# A lower bound from sets of anticommuting Pauli strings: 4 electrons in 5 orbitals of the molecule CB=C(C)F

The molecule C₃H₆BF (SMILES CB=C(C)F, with its heavy atoms numbered from the left). Its heavy atoms lie in the xy plane. Bond lengths in Å: C1–B 1.54; B–C3 1.40. We keep 4 electrons in 5 atom-centred combinations of RHF/6-31G orbitals, and freeze the other 34. They are 1 = sp(C1→B), 2 = sp(B→C1), 3 = pz(B), 4 = pz(C3), 5 = p(B). Only the Coulomb integrals (pp|qq) and the larger exchange integrals (pq|pq) are kept, and the mean field of the others is included in h. Off-diagonal elements of h that are smaller than 20 millihartree are dropped.

H = Σ h_pq E_pq + ½ Σ (pq|rs) (E_pq E_rs − δ_qr E_ps), where E_pq = a†_p↑ a_q↑ + a†_p↓ a_q↓. It is defined by these rounded integrals, in units of 10 millihartree, with h_pq = h_qp and (pq|rs) = (qp|rs) = (rs|pq). Any others are zero.
h11 = −150, h22 = −149, h33 = −134, h44 = −117, h55 = −133, h12 = −45, h34 = −16
(11|11) = 82, (11|22) = 48, (11|33) = 34, (11|44) = 20, (11|55) = 35, (22|22) = 67, (22|33) = 50, (22|44) = 27, (22|55) = 51, (33|33) = 49, (33|44) = 31, (33|55) = 44, (44|44) = 63, (44|55) = 30, (55|55) = 49
(23|23) = 7, (25|25) = 7, (35|35) = 3

Proved bounds are rounded outwards, and the gaps between them come from the printed numbers. Means, estimates and other approximate numbers below are rounded one at a time, so a list of them can miss its exact total in the last digit, and one that shows as zero may just be small. The bounds and gains that are used to compare choices come from unrounded coefficients, so a proof with rounded ones can differ from them. Choices that are combined are tuned again together, so their gains do not simply add.

The aim is to bound the lowest energy E with two up and two down electrons from below, mainly by using which terms of H anticommute.

## Pauli strings

Give each spin orbital a qubit, and write a string as its 5 up qubits, a dot and its 5 down qubits. The Jordan–Wigner mapping turns an occupation into (1 − Z)/2, and a hop a†_p a_q + a†_q a_p into (XZ…ZX + YZ…ZY)/2, running from p to q. With fixed numbers of up and down electrons, exchanging X and Y in a half that has an even number of each, as all of ours do, leaves a string's mean unchanged, and so does exchanging the two halves, in a ground state that is even or odd under reversing all spins. So we may add up the coefficients of such equivalent strings, and later use whichever of them is convenient. Then E is the mean, in that ground state, of
−244 − 28 ZIIII·IIIII − 53.5 IZIII·IIIII − 44.5 IIZII·IIIII − 22.5 IIIZI·IIIII − 46.5 IIIIZ·IIIII + 24 ZZIII·IIIII + 17 ZIZII·IIIII + 10 ZIIZI·IIIII + 17.5 ZIIIZ·IIIII + 20.5 ZIIII·ZIIII + 24 ZIIII·IZIII + 17 ZIIII·IIZII + 10 ZIIII·IIIZI + 17.5 ZIIII·IIIIZ + 21.5 IZZII·IIIII + 13.5 IZIZI·IIIII + 22 IZIIZ·IIIII + 16.75 IZIII·IZIII + 25 IZIII·IIZII + 13.5 IZIII·IIIZI + 25.5 IZIII·IIIIZ + 15.5 IIZZI·IIIII + 20.5 IIZIZ·IIIII + 12.25 IIZII·IIZII + 15.5 IIZII·IIIZI + 22 IIZII·IIIIZ + 15 IIIZZ·IIIII + 15.75 IIIZI·IIIZI + 15 IIIZI·IIIIZ + 12.25 IIIIZ·IIIIZ − 90 XXIII·IIIII − 32 IIXXI·IIIII + 7 IXXII·IXXII + 7 IXZZX·IXZZX + 3 IIXZX·IIXZX

Each string P has P² = 1, so 1 ± P = (1 ± P)²/2 is a square. Bounding every string by itself gives E ≥ −244 − 773 = −1017.

## A trial state

H is small enough to diagonalize numerically, so we use the ground state and its energy to choose a short trial state, allowing up to nine configurations and 36 determinants in all. For an upper bound, mix these configurations, where |20↑↓0⟩ means a†_1↑ a†_1↓ a†_3↑ a†_4↓ acting on the vacuum, and so on:
φ1 = |↑↓↑↓0⟩ − |↑↓↓↑0⟩ − |↓↑↑↓0⟩ + |↓↑↓↑0⟩
φ2 = |20↑↓0⟩ − |20↓↑0⟩
φ3 = |02↑↓0⟩ − |02↓↑0⟩
φ4 = |↑↓020⟩ − |↓↑020⟩
φ5 = |20020⟩
φ6 = |02020⟩
φ7 = |↑↓200⟩ − |↓↑200⟩
φ8 = |20200⟩
φ9 = |02200⟩
The determinant |↑↓↑↓0⟩ has the energy −150 − 149 − 134 − 117 + 48 + 34 + 20 + 50 + 27 + 31 = −340. By the Slater–Condon rules, the lower triangle of ⟨φi|H + 340|φj⟩ is
φ1: −14
φ2: −180, 20
φ3: −180, 0, 72
φ4: −64, 0, 0, 24
φ5: 0, −32, 0, −90, 31
φ6: 0, 0, −32, −90, 0, 46
φ7: −64, 0, 0, 0, 0, 0, 62
φ8: 0, −32, 0, 0, 0, 0, −90, 39
φ9: 0, 0, −32, 0, 0, 0, −90, 0, 76
Take ψ = 20 φ1 + 20 φ2 + 15 φ3 + 17 φ4 + 16 φ5 + 13 φ6 + 11 φ7 + 11 φ8 + 8 φ9. Then ⟨ψ|H + 340|ψ⟩ = −446429 and ⟨ψ|ψ⟩ = 4280, so E ≤ −340 − 446429/4280 ≤ −444.30.

## Using the numbers of electrons

A term c P wastes |c| + c ⟨P⟩, which we work out, like the later slacks and sums of squares, from unrounded means. In ψ, the strings with only Z waste about 551.6, because they can't all take their best signs at once, and the others waste 21.1. But the numbers of electrons are fixed, so
M↑ = −1 + ZIIII·IIIII + IZIII·IIIII + IIZII·IIIII + IIIZI·IIIII + IIIIZ·IIIII
is zero. So we can add ½ (M B + B M) for any B, which is the product M B without the pairs of strings that anticommute. Each string in B adds its coefficient to all its products with a single Z, so it can reduce several of them at once. We can also subtract a product (1 ± P)(1 ± P′) of commuting strings, which is a square, and wastes little if one factor nearly vanishes in ψ. We let B have a constant, each single Z and each hop with a nonzero (pq|rr), and allow every product in which P and P′ are single Z, or are ZZ that share a Z. We expect good multiples to cancel the strings whose signs are wrong for ψ, and to leave large ones with the right sign, as the next step will need those. To find the multiples, we don't use ψ, but look ahead, and tune them for a high bound together with sets of anticommuting strings of any size, with a small penalty on the products. We keep those multiples throughout, though others may suit single strings or pairs better. With multiples that were tuned numerically, together with anticommuting sets, adding
M↑ (15.25 − 6.75 ZIIII·IIIII − 11.25 IZIII·IIIII − 10 IIZII·IIIII − 3.25 IIIZI·IIIII − 10.5 IIIIZ·IIIII − 6.75 IIIII·ZIIII − 14.75 IIIII·IZIII − 10.25 IIIII·IIZII − 3.25 IIIII·IIIZI − 10.75 IIIII·IIIIZ)
and subtracting
0.25(1 + ZIIII·IIIII)(1 + IIIII·ZIIII) + 0.25(1 − IIZII·IIIII)(1 − IIIZI·IIIII) + 2(1 − IIZII·IIIII)(1 − IIIII·IIZII) + 0.75(1 − IIZII·IIIII)(1 − IIIII·IIIIZ) + 0.25(1 − IIIZI·IIIII)(1 − IIIIZ·IIIII) + 1.5(1 − IIIIZ·IIIII)(1 − IIIII·IIIIZ) + 0.25(1 + ZZIII·IIIII)(1 + ZIZII·IIIII) + 0.25(1 + ZZIII·IIIII)(1 + ZIIIZ·IIIII) + 0.5(1 + ZZIII·IIIII)(1 + ZIIII·ZIIII) + 2(1 + ZZIII·IIIII)(1 + ZIIII·IZIII) + 1.75(1 + IIZZI·IIIII)(1 + IIZII·IIIZI) + 0.75(1 + IIIZZ·IIIII)(1 + IIIZI·IIIZI)
leaves the constant −311.5 and these strings.

| string | coefficient | mean in ψ |
| --- | --- | --- |
| ZIIII·IIIII | 0.25 | −0.12 |
| IZIII·IIIII | −12.25 | 0.12 |
| IIZII·IIIII | −4 | 0.13 |
| IIIZI·IIIII | −0.25 | −0.13 |
| IIIIZ·IIIII | −6 | 1.00 |
| ZZIII·IIIII | 3 | −1.00 |
| ZIIII·ZIIII | 13 | −0.13 |
| IZIZI·IIIII | −1 | −0.01 |
| IZIII·IIIZI | −4.5 | −0.01 |
| IIZZI·IIIII | 0.25 | −1.00 |
| IIZII·IIIZI | 0.25 | 0.33 |
| IIZII·IIIIZ | 0.25 | 0.13 |
| IIIZZ·IIIII | 0.25 | −0.13 |
| IIIZI·IIIZI | 10 | −0.33 |
| IIIZI·IIIIZ | 0.25 | −0.13 |
| XXIII·IIIII | −90 | 0.98 |
| IIXXI·IIIII | −32 | 0.92 |
| IXXII·IXXII | 7 | 0.00 |
| IXZZX·IXZZX | 7 | 0.00 |
| IIXZX·IIXZX | 3 | 0.00 |

The products waste about 1.3. Now the strings with only Z waste about 39.4 and the others 21.1, and bounding each by itself gives E ≥ −311.5 − 194.5 = −506.

## Pairs of anticommuting strings

Two strings anticommute when the number of places at which they have different letters, neither of them I, is odd. If all the strings in A = Σ c P anticommute with each other, their cross terms cancel and A² = Σ c². So for any r ≥ √(Σ c²), r + A ≥ (r + A)²/2r ≥ 0, and the whole set costs r in place of Σ |c|. We take r to be that root, rounded up. A small term x that joins a large term z then adds only about x²/2z. So we expect a string whose mean is small to do best with a partner that is large and already has the right sign. A large string can be divided among several sets, and it is best divided in proportion to the sizes of its partners.

Searching numerically through the 43 inequivalent pairs for the best bound, and then dropping any that add little, gives these.

| set | r | slack in ψ |
| --- | --- | --- |
| −12.25 IZIII·IIIII − 26 XXIII·IIIII | 28.75 | 1.80 |
| 13 ZIIII·ZIIII − 27.6 XXIII·IIIII | 30.51 | 1.70 |
| −4.5 IZIII·IIIZI − 9.6 XXIII·IIIII | 10.61 | 1.21 |
| −4 IIZII·IIIII − 8.3 IIXXI·IIIII | 9.22 | 1.02 |
| −IZIZI·IIIII − 2.1 IIXXI·IIIII | 2.33 | 0.40 |
| 0.25 IIIZZ·IIIII − 0.5 IIXXI·IIIII | 0.56 | 0.06 |
| 10 IIIZI·IIIZI − 20.6 IIXXI·IIIII | 22.9 | 0.57 |
| 0.25 IIIZI·IIIIZ − 0.5 IIXXI·IIIII | 0.56 | 0.06 |
| −14.9 XXIII·IIIII + 7 IYYII·IXXII | 16.47 | 1.83 |
| 3 ZZIII·IIIII + 1.4 IXZZX·IYZZY | 3.32 | 0.32 |
| −11.9 XXIII·IIIII + 5.6 IYZZY·IYZZY | 13.16 | 1.47 |
| −6 IIIIZ·IIIII + 3 IIXZX·IIYZY | 6.71 | 0.71 |

That leaves, outside any set,
0.25 ZIIII·IIIII − 0.25 IIIZI·IIIII + 0.25 IIZZI·IIIII + 0.25 IIZII·IIIZI + 0.25 IIZII·IIIIZ
whose sizes add up to 1.25, with a slack of about 1.12 in ψ.
Hence E ≥ −311.5 − 28.75 − 30.51 − 10.61 − 9.22 − 2.33 − 0.56 − 22.9 − 0.56 − 16.47 − 3.32 − 13.16 − 6.71 − 1.25 = −457.85.

## Larger sets

The same square shows that the means of anticommuting strings obey the uncertainty relation Σ ⟨P⟩² ≤ 1. The bound above, with its best shares, would be reached if each string had the mean −c/r of its set, or ±1 outside any set. A larger set can help only if those means break the relation. Repeat the numerical search, with sets of any size. Its result includes six larger sets. The table has the three with the largest r, and for comparison four random sets, cut to their three largest strings. The last column is what each would add alone to the pairs' bound (computed, not proved).

| source | strings | means that reach the bound | their sum of squares | the same sum in ψ | gain |
| --- | --- | --- | --- | --- | --- |
| the search | IZIII·IIIII, XXIII·IIIII, IYYII·IXXII, IYZZY·IYZZY | 0.43, 0.90, −0.43, −0.43 | 1.36 | 0.98 | 3.9 |
| the search | IZIII·IIIZI, XXIII·IIIII, IYYII·IXXII, IYZZY·IYZZY | 0.43, 0.90, −0.43, −0.43 | 1.36 | 0.96 | 2.9 |
| the search | IIZII·IIIII, IIXXI·IIIII, IYYII·IXXII, IIXZX·IIXZX | 0.44, 0.90, −0.43, −0.45 | 1.38 | 0.87 | 1.4 |
| random | IZIII·IIIZI, IIIII·IIXXI, IXXII·IYYII | 0.43, 0.90, −0.43 | 1.17 | 0.85 | 0.4 |
| random | IIZZI·IIIII, IXXII·IXXII, IIXZX·IIYZY | −1.00, −0.43, −0.45 | 1.38 | 1.00 | 0.1 |
| random | IIIZI·IIIIZ, IXZZX·IXZZX, IIXZX·IIYZY | −0.44, −0.43, −0.45 | 0.57 | 0.02 | 0.0 |
| random | IIXXI·IIIII, IYYII·IXXII, IIXZX·IIXZX | 0.90, −0.43, −0.45 | 1.19 | 0.85 | 0.2 |

In full, that search gives these sets.

| set | r | slack in ψ |
| --- | --- | --- |
| 0.25 ZIIII·IIIII − 0.7 XXIII·IIIII | 0.75 | 0.03 |
| 13 ZIIII·ZIIII − 35.6 XXIII·IIIII | 37.9 | 1.23 |
| −0.25 IIIZI·IIIII − 0.5 IIXXI·IIIII | 0.56 | 0.13 |
| 10 IIIZI·IIIZI − 21.6 IIXXI·IIIII | 23.81 | 0.56 |
| 3 ZZIII·IIIII + 0.3 IXXII·IXXII + 0.3 IXZZX·IYZZY | 3.03 | 0.03 |
| −12.25 IZIII·IIIII − 37.1 XXIII·IIIII + 3.9 IYYII·IXXII + 4.3 IYZZY·IYZZY | 39.5 | 1.64 |
| −IZIZI·IIIII − 3 XXIII·IIIII + 0.3 IYYII·IXXII + 0.3 IYZZY·IYZZY | 3.2 | 0.26 |
| −4.5 IZIII·IIIZI − 13.6 XXIII·IIIII + 1.4 IYYII·IXXII + 1.5 IYZZY·IYZZY | 14.48 | 1.15 |
| −4 IIZII·IIIII − 9.9 IIXXI·IIIII + 1.1 IYYII·IXXII + 1.9 IIXZX·IIXZX | 10.91 | 1.24 |
| −6 IIIIZ·IIIII + 0.6 IXZZX·IXZZX + 1.1 IIXZX·IIYZY | 6.13 | 0.13 |

That leaves, outside any set,
0.25 IIZZI·IIIII + 0.25 IIZII·IIIZI + 0.25 IIZII·IIIIZ + 0.25 IIIZZ·IIIII + 0.25 IIIZI·IIIIZ
whose sizes add up to 1.25, with a slack of about 1.05 in ψ.
Hence E ≥ −311.5 − 0.75 − 37.9 − 0.56 − 23.81 − 3.03 − 39.5 − 3.2 − 14.48 − 10.91 − 6.13 − 1.25 = −453.02.

## Result

So −453.02 ≤ E ≤ −444.30 is proved for this Hamiltonian. The window is 8.72 wide (about 87 millihartree). Diagonalizing in floating point gives E ≈ −444.56, which isn't part of the proof.

# The same method for 4 electrons in 5 orbitals of the molecule CB=C(C)F with its C1–B bond stretched to 1.80 Å

The molecule C₃H₆BF (SMILES CB=C(C)F, with its heavy atoms numbered from the left), with its C1–B bond stretched from 1.54 to 1.80 Å. Its heavy atoms lie in the xy plane. Bond lengths in Å: B–C3 1.40. We keep 4 electrons in 5 atom-centred combinations of RHF/6-31G orbitals, and freeze the other 34. They are 1 = sp(C1→B), 2 = sp(B→C1), 3 = pz(B), 4 = pz(C3), 5 = p(B). Only the Coulomb integrals (pp|qq) and the larger exchange integrals (pq|pq) are kept, and the mean field of the others is included in h.

H = Σ h_pq E_pq + ½ Σ (pq|rs) (E_pq E_rs − δ_qr E_ps), where E_pq = a†_p↑ a_q↑ + a†_p↓ a_q↓. It is defined by these rounded integrals, in units of 10 millihartree, with h_pq = h_qp and (pq|rs) = (qp|rs) = (rs|pq). Any others are zero.
h11 = −137, h22 = −150, h33 = −131, h44 = −116, h55 = −131, h12 = −30, h34 = −16
(11|11) = 76, (11|22) = 42, (11|33) = 30, (11|44) = 18, (11|55) = 31, (22|22) = 64, (22|33) = 49, (22|44) = 27, (22|55) = 49, (33|33) = 49, (33|44) = 31, (33|55) = 44, (44|44) = 64, (44|55) = 30, (55|55) = 50
(23|23) = 7, (25|25) = 7, (35|35) = 3

The aim is to bound the lowest energy E with two up and two down electrons from below, mainly by using which terms of H anticommute.

## Pauli strings

Give each spin orbital a qubit, and write a string as its 5 up qubits, a dot and its 5 down qubits. With fixed numbers of up and down electrons, exchanging X and Y in a half that has an even number of each, as all of ours do, leaves a string's mean unchanged, and so does exchanging the two halves, in a ground state that is even or odd under reversing all spins. So we may add up the coefficients of such equivalent strings, and later use whichever of them is convenient. Then E is the mean, in that ground state, of
−246.75 − 22 ZIIII·IIIII − 42 IZIII·IIIII − 42.5 IIZII·IIIII − 22 IIIZI·IIIII − 43 IIIIZ·IIIII + 21 ZZIII·IIIII + 15 ZIZII·IIIII + 9 ZIIZI·IIIII + 15.5 ZIIIZ·IIIII + 19 ZIIII·ZIIII + 21 ZIIII·IZIII + 15 ZIIII·IIZII + 9 ZIIII·IIIZI + 15.5 ZIIII·IIIIZ + 21 IZZII·IIIII + 13.5 IZIZI·IIIII + 21 IZIIZ·IIIII + 16 IZIII·IZIII + 24.5 IZIII·IIZII + 13.5 IZIII·IIIZI + 24.5 IZIII·IIIIZ + 15.5 IIZZI·IIIII + 20.5 IIZIZ·IIIII + 12.25 IIZII·IIZII + 15.5 IIZII·IIIZI + 22 IIZII·IIIIZ + 15 IIIZZ·IIIII + 16 IIIZI·IIIZI + 15 IIIZI·IIIIZ + 12.5 IIIIZ·IIIIZ − 60 XXIII·IIIII − 32 IIXXI·IIIII + 7 IXXII·IXXII + 7 IXZZX·IXZZX + 3 IIXZX·IIXZX

Bounding every string by itself gives E ≥ −246.75 − 698.75 = −945.5.

## A trial state

H is small enough to diagonalize numerically, so we use the ground state and its energy to choose a short trial state, allowing up to nine configurations and 36 determinants in all. For an upper bound, mix these configurations, where |20↑↓0⟩ means a†_1↑ a†_1↓ a†_3↑ a†_4↓ acting on the vacuum, and so on:
φ1 = |↑↓↑↓0⟩ − |↑↓↓↑0⟩ − |↓↑↑↓0⟩ + |↓↑↓↑0⟩
φ2 = |20↑↓0⟩ − |20↓↑0⟩
φ3 = |02↑↓0⟩ − |02↓↑0⟩
φ4 = |↑↓020⟩ − |↓↑020⟩
φ5 = |20020⟩
φ6 = |02020⟩
φ7 = |↑↓200⟩ − |↓↑200⟩
φ8 = |20200⟩
φ9 = |02200⟩
The determinant |↑↓↑↓0⟩ has the energy −137 − 150 − 131 − 116 + 42 + 30 + 18 + 49 + 27 + 31 = −337. By the Slater–Condon rules, the lower triangle of ⟨φi|H + 337|φj⟩ is
φ1: −14
φ2: −120, 38
φ3: −120, 0, 60
φ4: −64, 0, 0, 28
φ5: 0, −32, 0, −60, 43
φ6: 0, 0, −32, −60, 0, 41
φ7: −64, 0, 0, 0, 0, 0, 60
φ8: 0, −32, 0, 0, 0, 0, −60, 46
φ9: 0, 0, −32, 0, 0, 0, −60, 0, 70
Take ψ = 20 φ1 + 17 φ2 + 15 φ3 + 16 φ4 + 13 φ5 + 13 φ6 + 12 φ7 + 10 φ8 + 8 φ9. Then ⟨ψ|H + 337|ψ⟩ = −288338 and ⟨ψ|ψ⟩ = 3930, so E ≤ −337 − 288338/3930 ≤ −410.36.

## Using the numbers of electrons

A term c P wastes |c| + c ⟨P⟩, which we work out, like the later slacks and sums of squares, from unrounded means. In ψ, the strings with only Z waste about 514.2, because they can't all take their best signs at once, and the others waste 20.9. But the numbers of electrons are fixed, so
M↑ = −1 + ZIIII·IIIII + IZIII·IIIII + IIZII·IIIII + IIIZI·IIIII + IIIIZ·IIIII
is zero. So we can add ½ (M B + B M) for any B, which is the product M B without the pairs of strings that anticommute. With multiples that were tuned numerically, together with anticommuting sets, adding
M↑ (13 − 4.75 ZIIII·IIIII − 10.75 IZIII·IIIII − 10.25 IIZII·IIIII − 4.25 IIIZI·IIIII − 10.25 IIIIZ·IIIII − 4.5 IIIII·ZIIII − 14 IIIII·IZIII − 10.5 IIIII·IIZII − 4.5 IIIII·IIIZI − 10.5 IIIII·IIIIZ)
and subtracting
0.25(1 + ZIIII·IIIII)(1 + IIIII·ZIIII) + 1.75(1 − IIZII·IIIII)(1 − IIIII·IIZII) + 1.25(1 − IIZII·IIIII)(1 − IIIII·IIIIZ) + 0.25(1 − IIIZI·IIIII)(1 − IIIIZ·IIIII) + 2(1 − IIIIZ·IIIII)(1 − IIIII·IIIIZ) + 0.25(1 + ZZIII·IIIII)(1 + ZIZII·IIIII) + 4.75(1 + ZZIII·IIIII)(1 + ZIIII·ZIIII) + 0.75(1 + ZZIII·IIIII)(1 + ZIIII·IZIII) + 0.5(1 + ZIIIZ·IIIII)(1 + ZIIII·ZIIII) + (1 − IZIZI·IIIII)(1 − IZIII·IIIZI) + (1 + IIZZI·IIIII)(1 + IIZII·IIIZI) + 0.25(1 + IIIZZ·IIIII)(1 + IIIZI·IIIZI)
leaves the constant −314 and these strings.

| string | coefficient | mean in ψ |
| --- | --- | --- |
| ZIIII·IIIII | −0.25 | −0.04 |
| IZIII·IIIII | −4.25 | 0.04 |
| IIZII·IIIII | −4 | 0.10 |
| IIIIZ·IIIII | −3.75 | 1.00 |
| ZZIII·IIIII | −0.25 | −1.00 |
| ZIZII·IIIII | −0.25 | 0.01 |
| ZIIII·ZIIII | 9 | −0.22 |
| ZIIII·IZIII | −3 | 0.22 |
| IZZII·IIIII | −0.25 | −0.01 |
| IZIZI·IIIII | −0.5 | 0.01 |
| IZIII·IZIII | 1.25 | −0.22 |
| IZIII·IIIZI | −4 | 0.01 |
| IIZII·IIIZI | −0.5 | 0.34 |
| IIZII·IIIIZ | −0.25 | 0.10 |
| IIIZI·IIIZI | 9.25 | −0.34 |
| IIIZI·IIIIZ | −0.25 | −0.10 |
| XXIII·IIIII | −60 | 0.97 |
| IIXXI·IIIII | −32 | 0.93 |
| IXXII·IXXII | 7 | 0.00 |
| IXZZX·IXZZX | 7 | 0.00 |
| IIXZX·IIXZX | 3 | 0.00 |

The products waste about 2.1. Now the strings with only Z waste about 30.7 and the others 20.9, and bounding each by itself gives E ≥ −314 − 150 = −464.

## Pairs of anticommuting strings

Searching numerically through the 49 inequivalent pairs for the best bound, and then dropping any that add little, gives these.

| set | r | slack in ψ |
| --- | --- | --- |
| −4.25 IZIII·IIIII − 7.5 XXIII·IIIII | 8.63 | 1.15 |
| 9 ZIIII·ZIIII − 16 XXIII·IIIII | 18.36 | 0.80 |
| −3 ZIIII·IZIII − 5.3 XXIII·IIIII | 6.1 | 0.28 |
| −0.5 IZIZI·IIIII − 0.9 XXIII·IIIII | 1.03 | 0.15 |
| 1.25 IZIII·IZIII − 2.2 XXIII·IIIII | 2.54 | 0.12 |
| −4 IZIII·IIIZI − 7.1 XXIII·IIIII | 8.15 | 1.20 |
| −4 IIZII·IIIII − 7.4 IIXXI·IIIII | 8.42 | 1.14 |
| −0.25 IZZII·IIIII − 0.5 IIXXI·IIIII | 0.56 | 0.10 |
| −0.5 IIZII·IIIZI − 0.9 IIXXI·IIIII | 1.03 | 0.02 |
| 9.25 IIIZI·IIIZI − 17.1 IIXXI·IIIII | 19.45 | 0.44 |
| −0.25 IIIZI·IIIIZ − 0.5 IIXXI·IIIII | 0.56 | 0.12 |
| −12.4 XXIII·IIIII + 7 IYYII·IXXII | 14.24 | 2.17 |
| −3.75 IIIIZ·IIIII + 2.1 IXZZX·IXZZX | 4.3 | 0.55 |
| −8.6 XXIII·IIIII + 4.9 IYZZY·IYZZY | 9.9 | 1.53 |
| −5.6 IIXXI·IIIII + 3 IIXZX·IIXZX | 6.36 | 1.16 |

That leaves, outside any set,
−0.25 ZIIII·IIIII − 0.25 ZZIII·IIIII − 0.25 ZIZII·IIIII − 0.25 IIZII·IIIIZ
whose sizes add up to 1, with a slack of about 1.23 in ψ.
Hence E ≥ −314 − 8.63 − 18.36 − 6.1 − 1.03 − 2.54 − 8.15 − 8.42 − 0.56 − 1.03 − 19.45 − 0.56 − 14.24 − 4.3 − 9.9 − 6.36 − 1 = −424.63.

## Larger sets

Repeat the numerical search, with sets of any size. Its result includes eight larger sets. The table has the three with the largest r, and for comparison four random sets, cut to their three largest strings. The last column is what each would add alone to the pairs' bound (computed, not proved).

| source | strings | means that reach the bound | their sum of squares | the same sum in ψ | gain |
| --- | --- | --- | --- | --- | --- |
| the search | IZIII·IIIII, XXIII·IIIII, IYYII·IXXII, IYZZY·IYZZY | 0.49, 0.87, −0.49, −0.49 | 1.48 | 0.95 | 3.2 |
| the search | IZIII·IIIZI, XXIII·IIIII, IYYII·IXXII, IYZZY·IYZZY | 0.49, 0.87, −0.49, −0.49 | 1.48 | 0.95 | 3.1 |
| the search | IIZII·IIIII, IIXXI·IIIII, IYYII·IXXII, IIXZX·IIXZX | 0.47, 0.88, −0.49, −0.47 | 1.47 | 0.87 | 2.4 |
| random | IIZII·IIIII, IXXII·IXXII, IIXZX·IIYZY | 0.47, −0.49, −0.47 | 0.69 | 0.01 | 0.0 |
| random | IZZII·IIIII, IIXXI·IIIII, IIXZX·IIXZX | 0.47, 0.88, −0.47 | 1.23 | 0.86 | 0.1 |
| random | IZIZI·IIIII, IXXII·IXXII, IYZZY·IXZZX | 0.49, −0.49, −0.49 | 0.73 | 0.00 | 0.0 |
| random | IZIII·IIIZI, IXXII·IXXII, IYZZY·IXZZX | 0.49, −0.49, −0.49 | 0.73 | 0.00 | 0.0 |

In full, that search gives these sets.

| set | r | slack in ψ |
| --- | --- | --- |
| −0.25 ZIIII·IIIII − 0.6 XXIII·IIIII | 0.65 | 0.08 |
| 9 ZIIII·ZIIII − 21.5 XXIII·IIIII | 23.31 | 0.40 |
| 1.25 IZIII·IZIII − 3 XXIII·IIIII | 3.25 | 0.05 |
| 9.25 IIIZI·IIIZI − 20.3 IIXXI·IIIII | 22.31 | 0.32 |
| −0.25 ZIZII·IIIII − 0.6 XXIII·IIIII + 0.1 IYYII·IXXII | 0.66 | 0.07 |
| −4.25 IZIII·IIIII − 12.4 XXIII·IIIII + 1.9 IYYII·IXXII + 2.2 IYZZY·IYZZY | 13.43 | 1.19 |
| −3 ZIIII·IZIII − 8.7 XXIII·IIIII + 1.3 IYYII·IXXII + 1.6 IYZZY·IYZZY | 9.44 | 0.31 |
| −0.5 IZIZI·IIIII − 1.5 XXIII·IIIII + 0.2 IYYII·IXXII + 0.3 IYZZY·IYZZY | 1.63 | 0.17 |
| −4 IZIII·IIIZI − 11.7 XXIII·IIIII + 1.7 IYYII·IXXII + 2.2 IYZZY·IYZZY | 12.68 | 1.26 |
| −4 IIZII·IIIII − 10.4 IIXXI·IIIII + 1.6 IYYII·IXXII + 2 IIXZX·IIXZX | 11.44 | 1.37 |
| −0.5 IIZII·IIIZI − 1.3 IIXXI·IIIII + 0.2 IYYII·IXXII + 0.3 IIXZX·IIXZX | 1.44 | 0.06 |
| −3.75 IIIIZ·IIIII + 0.7 IXZZX·IXZZX + 0.7 IIXZX·IIYZY | 3.88 | 0.13 |

That leaves, outside any set,
−0.25 ZZIII·IIIII − 0.25 IZZII·IIIII − 0.25 IIZII·IIIIZ − 0.25 IIIZI·IIIIZ
whose sizes add up to 1, with a slack of about 1.25 in ψ.
Hence E ≥ −314 − 0.65 − 23.31 − 3.25 − 22.31 − 0.66 − 13.43 − 9.44 − 1.63 − 12.68 − 11.44 − 1.44 − 3.88 − 1 = −419.12.

## Result

So −419.12 ≤ E ≤ −410.36 is proved for this Hamiltonian. The window is 8.76 wide (about 88 millihartree). Diagonalizing in floating point gives E ≈ −410.71, which isn't part of the proof.

# The same method for 4 electrons in 5 orbitals of the molecule CB=C(C)F with its C1–B bond stretched to 4.00 Å

The molecule C₃H₆BF (SMILES CB=C(C)F, with its heavy atoms numbered from the left), with its C1–B bond stretched from 1.54 to 4.00 Å. Its heavy atoms lie in the xy plane. Bond lengths in Å: B–C3 1.40. We keep 4 electrons in 5 atom-centred combinations of RHF/6-31G orbitals, and freeze the other 34. They are 1 = p(C1→B), 2 = sp(B→C1), 3 = pz(B), 4 = pz(C3), 5 = p(B). Only the Coulomb integrals (pp|qq) and the larger exchange integrals (pq|pq) are kept, and the mean field of the others is included in h.

H = Σ h_pq E_pq + ½ Σ (pq|rs) (E_pq E_rs − δ_qr E_ps), where E_pq = a†_p↑ a_q↑ + a†_p↓ a_q↓. It is defined by these rounded integrals, in units of 10 millihartree, with h_pq = h_qp and (pq|rs) = (qp|rs) = (rs|pq). Any others are zero.
h11 = −82, h22 = −128, h33 = −117, h44 = −110, h55 = −116, h12 = −4, h34 = −15
(11|11) = 57, (11|22) = 18, (11|33) = 15, (11|44) = 11, (11|55) = 15, (22|22) = 51, (22|33) = 43, (22|44) = 25, (22|55) = 44, (33|33) = 48, (33|44) = 31, (33|55) = 44, (44|44) = 64, (44|55) = 30, (55|55) = 49
(23|23) = 6, (25|25) = 7, (35|35) = 3

The aim is to bound the lowest energy E with two up and two down electrons from below, mainly by using which terms of H anticommute.

## Pauli strings

Give each spin orbital a qubit, and write a string as its 5 up qubits, a dot and its 5 down qubits. With fixed numbers of up and down electrons, exchanging X and Y in a half that has an even number of each, as all of ours do, leaves a string's mean unchanged, and so does exchanging the two halves, in a ground state that is even or odd under reversing all spins. So we may add up the coefficients of such equivalent strings, and later use whichever of them is convenient. Then E is the mean, in that ground state, of
−217.75 − 5.5 ZIIII·IIIII − 21 IZIII·IIIII − 35.5 IIZII·IIIII − 19 IIIZI·IIIII − 36.5 IIIIZ·IIIII + 9 ZZIII·IIIII + 7.5 ZIZII·IIIII + 5.5 ZIIZI·IIIII + 7.5 ZIIIZ·IIIII + 14.25 ZIIII·ZIIII + 9 ZIIII·IZIII + 7.5 ZIIII·IIZII + 5.5 ZIIII·IIIZI + 7.5 ZIIII·IIIIZ + 18.5 IZZII·IIIII + 12.5 IZIZI·IIIII + 18.5 IZIIZ·IIIII + 12.75 IZIII·IZIII + 21.5 IZIII·IIZII + 12.5 IZIII·IIIZI + 22 IZIII·IIIIZ + 15.5 IIZZI·IIIII + 20.5 IIZIZ·IIIII + 12 IIZII·IIZII + 15.5 IIZII·IIIZI + 22 IIZII·IIIIZ + 15 IIIZZ·IIIII + 16 IIIZI·IIIZI + 15 IIIZI·IIIIZ + 12.25 IIIIZ·IIIIZ − 8 XXIII·IIIII − 30 IIXXI·IIIII + 6 IXXII·IXXII + 7 IXZZX·IXZZX + 3 IIXZX·IIXZX

Bounding every string by itself gives E ≥ −217.75 − 506.75 = −724.5.

## A trial state

H is small enough to diagonalize numerically, so we use the ground state and its energy to choose a short trial state, allowing up to nine configurations and 36 determinants in all. For an upper bound, mix these configurations, where |↑↓020⟩ means a†_1↑ a†_2↓ a†_4↑ a†_4↓ acting on the vacuum, and so on:
φ1 = |↑↓↑↓0⟩ − |↑↓↓↑0⟩ − |↓↑↑↓0⟩ + |↓↑↓↑0⟩
φ2 = |↑↓020⟩ − |↓↑020⟩
φ3 = |↑↓200⟩ − |↓↑200⟩
φ4 = |02↑↓0⟩ − |02↓↑0⟩
φ5 = |02020⟩
φ6 = |02200⟩
φ7 = |20↑↓0⟩ − |20↓↑0⟩
φ8 = |20020⟩
φ9 = |20200⟩
The determinant |↑↓↑↓0⟩ has the energy −82 − 128 − 117 − 110 + 18 + 15 + 11 + 43 + 25 + 31 = −294. By the Slater–Condon rules, the lower triangle of ⟨φi|H + 294|φj⟩ is
φ1: −12
φ2: −60, 36
φ3: −60, 0, 52
φ4: −16, 0, 0, 46
φ5: 0, −8, 0, −30, 33
φ6: 0, 0, −8, −30, 0, 63
φ7: −16, 0, 0, 0, 0, 0, 86
φ8: 0, −8, 0, 0, 0, 0, −30, 75
φ9: 0, 0, −8, 0, 0, 0, −30, 0, 61
Take ψ = 20 φ1 + 15 φ2 + 12 φ3 + 6 φ4 + 5 φ5 + 3 φ6 + 3 φ7 + 2 φ8 + 2 φ9. Then ⟨ψ|H + 294|ψ⟩ = −61646 and ⟨ψ|ψ⟩ = 2470, so E ≤ −294 − 61646/2470 ≤ −318.95.

## Using the numbers of electrons

A term c P wastes |c| + c ⟨P⟩, which we work out, like the later slacks and sums of squares, from unrounded means. In ψ, the strings with only Z waste about 382.6, because they can't all take their best signs at once, and the others waste 22.9. But the numbers of electrons are fixed, so
M↑ = −1 + ZIIII·IIIII + IZIII·IIIII + IIZII·IIIII + IIIZI·IIIII + IIIIZ·IIIII
is zero. So we can add ½ (M B + B M) for any B, which is the product M B without the pairs of strings that anticommute. With multiples that were tuned numerically, together with anticommuting sets, adding
M↑ (7.75 + 0.75 ZIIII·IIIII − 7.75 IZIII·IIIII − 10.75 IIZII·IIIII − 4.75 IIIZI·IIIII − 9.75 IIIIZ·IIIII + 0.25 IIIII·ZIIII − 10.25 IIIII·IZIII − 11.25 IIIII·IIZII − 4.25 IIIII·IIIZI − 10.75 IIIII·IIIIZ)
and subtracting
1.5(1 + ZIIII·IIIII)(1 − IIIII·IIIIZ) + 1.5(1 + IZIII·IIIII)(1 + IIIII·IZIII) + 1.75(1 + IZIII·IIIII)(1 − IIIII·IIIZI) + 0.75(1 − IIZII·IIIII)(1 − IIIII·IIZII) + 0.5(1 − IIIZI·IIIII)(1 − IIIIZ·IIIII) + 1.5(1 − IIIIZ·IIIII)(1 − IIIII·IIIIZ) + 2(1 + ZZIII·IIIII)(1 + ZIIII·ZIIII) + 2.5(1 − ZIZII·IIIII)(1 + ZIIII·ZIIII) + 1.5(1 + ZIIZI·IIIII)(1 + ZIIII·ZIIII) + 1.5(1 − ZIIIZ·IIIII)(1 + ZIIII·ZIIII) + (1 + IZIIZ·IIIII)(1 + IZIII·IZIII)
leaves the constant −273.75 and these strings.

| string | coefficient | mean in ψ |
| --- | --- | --- |
| ZIIII·IIIII | −0.25 | 0.03 |
| IIZII·IIIII | −4.25 | 0.07 |
| IIIIZ·IIIII | −3.25 | 1.00 |
| ZIIII·ZIIII | 7 | −0.89 |
| ZIIII·IZIII | −3 | 0.89 |
| ZIIII·IIZII | −1 | 0.01 |
| IZIII·IIIZI | −0.25 | 0.01 |
| IIIZI·IIIZI | 11.75 | −0.37 |
| XXIII·IIIII | −8 | 0.43 |
| IIXXI·IIIII | −30 | 0.92 |
| IXXII·IXXII | 6 | 0.00 |
| IXZZX·IXZZX | 7 | 0.00 |
| IIXZX·IIXZX | 3 | 0.00 |

The products waste about 2.7. Now the strings with only Z waste about 13.9 and the others 22.9, and bounding each by itself gives E ≥ −273.75 − 84.75 = −358.5.

## Pairs of anticommuting strings

Searching numerically through the 26 inequivalent pairs for the best bound, and then dropping any that add little, gives these.

| set | r | slack in ψ |
| --- | --- | --- |
| 7 ZIIII·ZIIII − 8 XXIII·IIIII | 10.64 | 0.99 |
| −4.25 IIZII·IIIII − 4.9 IIXXI·IIIII | 6.49 | 1.66 |
| 11.75 IIIZI·IIIZI − 13.5 IIXXI·IIIII | 17.9 | 1.11 |
| −ZIIII·IIZII − 1.2 IIIII·IIXXI | 1.57 | 0.46 |
| −6.9 IIXXI·IIIII + 6 IYYII·IXXII | 9.15 | 2.78 |
| −3.25 IIIIZ·IIIII + 3.6 IXZZX·IXZZX | 4.85 | 1.60 |
| −3 ZIIII·IZIII + 3.4 IYZZY·IYZZY | 4.54 | 1.86 |
| −3.5 IIXXI·IIIII + 3 IIXZX·IIXZX | 4.61 | 1.38 |

That leaves, outside any set,
−0.25 ZIIII·IIIII − 0.25 IZIII·IIIZI
whose sizes add up to 0.5, with a slack of about 0.49 in ψ.
Hence E ≥ −273.75 − 10.64 − 6.49 − 17.9 − 1.57 − 9.15 − 4.85 − 4.54 − 4.61 − 0.5 = −334.

## Larger sets

Repeat the numerical search, with sets of any size. Its result includes four larger sets. The table has the three with the largest r, and for comparison four random sets, cut to their three largest strings. The last column is what each would add alone to the pairs' bound (computed, not proved).

| source | strings | means that reach the bound | their sum of squares | the same sum in ψ | gain |
| --- | --- | --- | --- | --- | --- |
| the search | IIZII·IIIII, IIXXI·IIIII, IYYII·IXXII, IIXZX·IIXZX | 0.65, 0.76, −0.65, −0.65 | 1.86 | 0.86 | 3.3 |
| the search | ZIIII·IZIII, XXIII·IIIII, IYYII·IXXII, IYZZY·IYZZY | 0.67, 0.75, −0.65, −0.75 | 2.00 | 0.98 | 2.6 |
| the search | IIIIZ·IIIII, IXZZX·IXZZX, IIXZX·IIYZY | 0.67, −0.75, −0.65 | 1.43 | 1.00 | 1.1 |
| random | ZIIII·IIZII, IXXII·IXXII, IIYZY·IIXZX | 0.65, −0.65, −0.65 | 1.29 | 0.00 | 0.2 |
| random | IZIII·IIIZI, IIIII·IIXXI, IXXII·IYYII | 1.00, 0.76, −0.65 | 2.00 | 0.85 | 0.2 |
| random | IZIII·IIIZI, IXXII·IXXII, IYZZY·IXZZX | 1.00, −0.65, −0.75 | 1.99 | 0.00 | 0.2 |
| random | IIIII·IIXXI, IXXII·IYYII, IIXZX·IIXZX | 0.76, −0.65, −0.65 | 1.43 | 0.85 | 1.5 |

In full, that search gives these sets.

| set | r | slack in ψ |
| --- | --- | --- |
| 7 ZIIII·ZIIII − 4.5 XXIII·IIIII | 8.33 | 0.17 |
| 11.75 IIIZI·IIIZI − 18.9 IIXXI·IIIII | 22.26 | 0.48 |
| −3 ZIIII·IZIII − 3.5 XXIII·IIIII + 2 IYYII·IXXII + 4.2 IYZZY·IYZZY | 6.55 | 2.38 |
| −ZIIII·IIZII − 2.1 IIIII·IIXXI + 0.8 IXXII·IYYII + 0.4 IIXZX·IIXZX | 2.5 | 0.56 |
| −4.25 IIZII·IIIII − 9 IIXXI·IIIII + 3.2 IYYII·IXXII + 1.9 IIXZX·IIXZX | 10.63 | 2.02 |
| −3.25 IIIIZ·IIIII + 2.8 IXZZX·IXZZX + 0.7 IIXZX·IIYZY | 4.35 | 1.10 |

That leaves, outside any set,
−0.25 ZIIII·IIIII − 0.25 IZIII·IIIZI
whose sizes add up to 0.5, with a slack of about 0.49 in ψ.
Hence E ≥ −273.75 − 8.33 − 22.26 − 6.55 − 2.5 − 10.63 − 4.35 − 0.5 = −328.87.

## Result

So −328.87 ≤ E ≤ −318.95 is proved for this Hamiltonian. The window is 9.92 wide (about 99 millihartree). Diagonalizing in floating point gives E ≈ −319.64, which isn't part of the proof.